How much charge puts ArH¹⁸⁺'s 1sσ level at −200?

An electron in ℝ³ has H = −½Δ − λ(18/r_A + 1/r_B) in atomic units, with A and B fixed 0.2 apart. 1sσ is the lowest level with axial angular momentum 0. We enclose the coupling λ at which its energy is −200.

Bounds are rounded outwards (lower ones down, upper ones up), and the denominator ⟨P·WP⟩ is rounded down. Gaps come from the printed bounds.

Put ξ = (r_A+r_B)/0.2, η = (r_B−r_A)/0.2 and ψ = e^(−2ξ)P(ξ,η). Times 2r_Ar_B, the equation becomes LP = λWP, with W = 3.8ξ + 3.4η ≥ 0.4 and
LP = −(ξ²−1)(P_ξξ − 4P_ξ) − 2ξ(P_ξ − 2P) − (1−η²)(P_ηη − 4P) + 2ηP_η.
L is symmetric for the weight e^(−4ξ), under which ξ and η are independent, with ⟨ξ⟩ = 5/4, ⟨ξ²⟩ = 13/8, ⟨η²⟩ = 1/3, ⟨η⁴⟩ = 1/5, ⟨η⁶⟩ = 1/7, ⟨η⁸⟩ = 1/9, ⟨η¹⁰⟩ = 1/11 and ⟨η¹²⟩ = 1/13.

λ is the lowest eigenvalue of this problem, and Temple's bound needs a floor ρ under the second. The values of 1/λ are the eigenvalues of the attraction relative to −½Δ + 200. For one charge Z they are (1/20)Z times 1 (once), 1/2, 1/3, …, from hydrogen's levels at m = 0. By Weyl's inequality, the sum's second is at most A's second plus B's first. So 1/λ₂ ≤ (9/10)(1/2) + (1/20)(1), and ρ = 2 will do. Adding the two top ones already gives λ ≥ 20/19.

L acts as
L(1) = 4 + 4ξ − 4η²,
L(η) = 6η + 4ξη − 4η³,
L(η²) = −2 + 10η² + 4ξη² − 4η⁴,
L(η³) = −6η + 16η³ + 4ξη³ − 4η⁵,
L(η⁴) = −12η² + 24η⁴ + 4ξη⁴ − 4η⁶,
so P = 2 + 4η + 4η² + 3η³ + η⁴ has LP = 8ξ + 6η + 16ξη + 20η² + 16ξη² + 32η³ + 12ξη³ + 8η⁴ + 4ξη⁴ − 12η⁵ − 4η⁶ and WP = 7.6ξ + 6.8η + 15.2ξη + 13.6η² + 15.2ξη² + 13.6η³ + 11.4ξη³ + 10.2η⁴ + 3.8ξη⁴ + 3.4η⁵.
Then ⟨P·LP⟩/⟨P·WP⟩ ≈ 207.655/189.393, the mean, is between 1.0964 and 1.0965, so λ ≤ 1.0965. The residual f = LP − 1.1WP is
−0.36ξ − 1.48η − 0.72ξη + 5.04η² − 0.72ξη² + 17.04η³ − 0.54ξη³ − 3.22η⁴ − 0.18ξη⁴ − 15.74η⁵ − 4η⁶.
Averaged over η, f² is about 2.387 − 1.863ξ + 0.8426ξ², and its exact coefficients give ⟨f²⟩ ≤ 1.43. The variance is at most ⟨f²/W⟩/⟨P·WP⟩, and W ≥ 0.4 puts that under 1.43/(0.4×189.393) ≤ 0.0189. Temple's bound, mean − variance/(ρ − mean), is λ ≥ 1.0964 − 0.0189/(2 − 1.0965) ≥ 1.075.

Goerisch's device recovers what W ≥ 0.4 wastes: for any polynomial w, ⟨f²/W⟩ ≤ 2⟨fw⟩ − ⟨Ww²⟩ + ⟨(f−Ww)²⟩/0.4. From 3.58 at w = 0, the best w of degrees (0,1) in ξ and η gives 3.45 (λ ≥ 1.0762), (1,2) gives 2.45 (λ ≥ 1.0820), (1,4) gives 0.719 (λ ≥ 1.0921), (2,6) gives 0.500 (λ ≥ 1.0934) and (4,8) gives 0.481 (λ ≥ 1.0935).

At w = 0, dropping any term but the 2 from 2 + 4η + 4η² + 3η³ + η⁴ leaves only λ ≤ 1.26 without 4η, only λ ≤ 1.22 without 4η², [0.18, 1.13] without 3η³ and [0.91, 1.11] without η⁴.

Lehmann's method maximizes Temple's bound over all P of given degrees in ξ and η, still with ρ = 2. The small w has the same degrees as P, and the large w, which the gap refers to, one more in ξ and two more in η. Each row raises whichever degree turns out to help more.
degrees | λ ≥ (small w) | λ ≥ (large w) | λ ≤ | gap/λ | time
(0,0) | none | none | 1.615 | – | 2 ms
(0,1) | 0.185 | 1.011 | 1.205 | 18% | 3 ms
(0,2) | 1.003 | 1.081 | 1.113 | 2.9% | 4 ms
(0,3) | 1.0799 | 1.0923 | 1.0973 | 0.46% | 6 ms
(0,4) | 1.09324 | 1.09527 | 1.09589 | 0.057% | 9 ms
(0,5) | 1.095054 | 1.095716 | 1.095806 | 0.0082% | 10 ms
(1,5) | 1.095676 | 1.095748 | 1.095783 | 0.0032% | 40 ms
(1,6) | 1.0957546 | 1.0957761 | 1.0957798 | 0.00034% | 50 ms
(2,6) | 1.0957748 | 1.0957780 | 1.0957794 | 0.00013% | 0.1 s

By scaling, charges 18 and 1 at the distance 0.2λ have the energy (−200)/λ². By the virial theorem, distance times energy falls as they part, so ArH¹⁸⁺ at 0.2 has 1sσ above (−200)/1.095778 ≥ −182.6.